Testing second-order perturbation theory for a quadratic-plus-quartic potential in three dimensions

A particle in three dimensions has H = −∇² + V with V = r⁴ + 9r² (ħ²/2m = 1). E₀ is its lowest energy with angular momentum ℓ = 2. Let C be the energy through second order in P = r⁴. First order is too high and the second-order term is negative, which suggests E₀ ≥ C. Prove or refute this.

Bounds are rounded outwards (lower ones down, upper ones up), and in the proof C is rounded towards E₀. Gaps and percentages come from the rounded numbers as printed.

Writing ψ = r²Yf(r), with Y a spherical harmonic, makes f a radial function in 7 dimensions, with ∇²f = f″ + 6f′/r and weight r⁶.

Without P the state is φ = e^(−3r²/2), at energy 21. Averaging over the normalized φ², ⟨rⁿ⁺²⟩/⟨rⁿ⟩ = (n + 7)/6, so ⟨r²⟩ = 7/6, ⟨r⁴⟩ = 7/4, ⟨r⁶⟩ = 77/24 and ⟨r⁸⟩ = 1001/144. Then the first order is ⟨r⁴⟩ = 7/4. The correction gφ solves −∇²g + 6rg′ = 7/4 − r⁴, and matching powers gives g = −r⁴/24 − r²/8. The second order is
  ⟨g(P − 7/4)⟩ = ⟨−r⁸/24 − r⁶/8 + 7r⁴/96 + 7r²/32⟩ = −1001/3456 − 77/192 + 49/384 + 49/192 = −133/432
so C = 21 + 7/4 − 133/432 = 9695/432 < 22.4422.

For real W(r), integrating ‖f′ + Wf‖² by parts gives H = A†A + U, with A = d/dr + W and U = V + div W − W², where div W = W′ + 6W/r (it is enough to treat f that vanish near r = 0). As A†A ≥ 0, E₀ ≥ inf U, and a number lies under U if the difference can be written with no negative term. With W = kr² + br + a, U = (1 − k²)r⁴ − 2bkr³ + (−2ak − b² + 9)r² + (8k − 2ab)r + 7b − a² + 6a/r, and inf U is largest near a = 0.127, b = 2.83 and k = 0.406. For W = 2r²/5 + 17r/6 + 2/15,
  div W = 16r/5 + 119/6 + 4/(5r) and W² = 4r⁴/25 + 34r³/15 + 7321r²/900 + 34r/45 + 4/225
  U = 21r⁴/25 − 34r³/15 + 779r²/900 + 22r/9 + 8917/450 + 4/(5r)
  r(U − 899/40) = 21r⁵/25 − 34r⁴/15 + 779r³/900 + 22r²/9 − 4787r/1800 + 4/5 = (r − 5/4)²[(r − 2/3)²(21r/25 + 143/150) + 41r/1200 + 161/2700] + (1/16)(r − 5/6)² + 47r/19200 + 1/720 ≥ 0
so E₀ ≥ 899/40 = 22.475. That exceeds C, so the claim is true here.

Upper bound. The mean energy of any trial state is at least E₀. The state f = e^(−ar²/2) has ⟨rⁿ⁺²⟩/⟨rⁿ⟩ = (n + 7)/(2a), and kinetic energy 7a/2. So ⟨H⟩ = 7a/2 + 63/(4a²) + 63/(2a), which has a minimum near a = 3.41, and a = 17/5 gives E₀ ≤ 119/10 + 1575/1156 + 315/34 = 130207/5780 < 22.5272.

A more flexible state does better. Take f = (1 + 3r²/8)φ with φ = e^(−63r²/32), so that f′/φ = −189r³/128 − 51r/16. Averaging over the normalized φ², ⟨rⁿ⁺²⟩/⟨rⁿ⟩ = 8(n + 7)/63, so ⟨r²⟩ = 8/9, ⟨r⁴⟩ = 64/63, ⟨r⁶⟩ = 5632/3969 and ⟨r⁸⟩ = 585728/250047. Then
  norm = ⟨9r⁴/64 + 3r²/4 + 1⟩ = 1/7 + 2/3 + 1 = 38/21
  kinetic = ⟨35721r⁶/16384 + 9639r⁴/1024 + 2601r²/256⟩ = 99/32 + 153/16 + 289/32 = 347/16
  potential = ⟨9r⁸/64 + 129r⁶/64 + 31r⁴/4 + 9r²⟩ = 9152/27783 + 3784/1323 + 496/63 + 8 = 529616/27783
and E₀ ≤ (347/16 + 529616/27783)/(38/21) < 22.5198.

So 22.4750 ≤ E₀ ≤ 22.5198, a gap of 0.20% of the height above the bottom of the well. Numerically (uncertified) E₀ ≈ 22.51916. On the same scale the lower bound misses it by 0.20%, and the upper bounds 22.5272 and 22.5198 by 0.036% and 0.0028%. C ≈ 22.44213 lies below the numerical E₀ by 0.34% of that scale.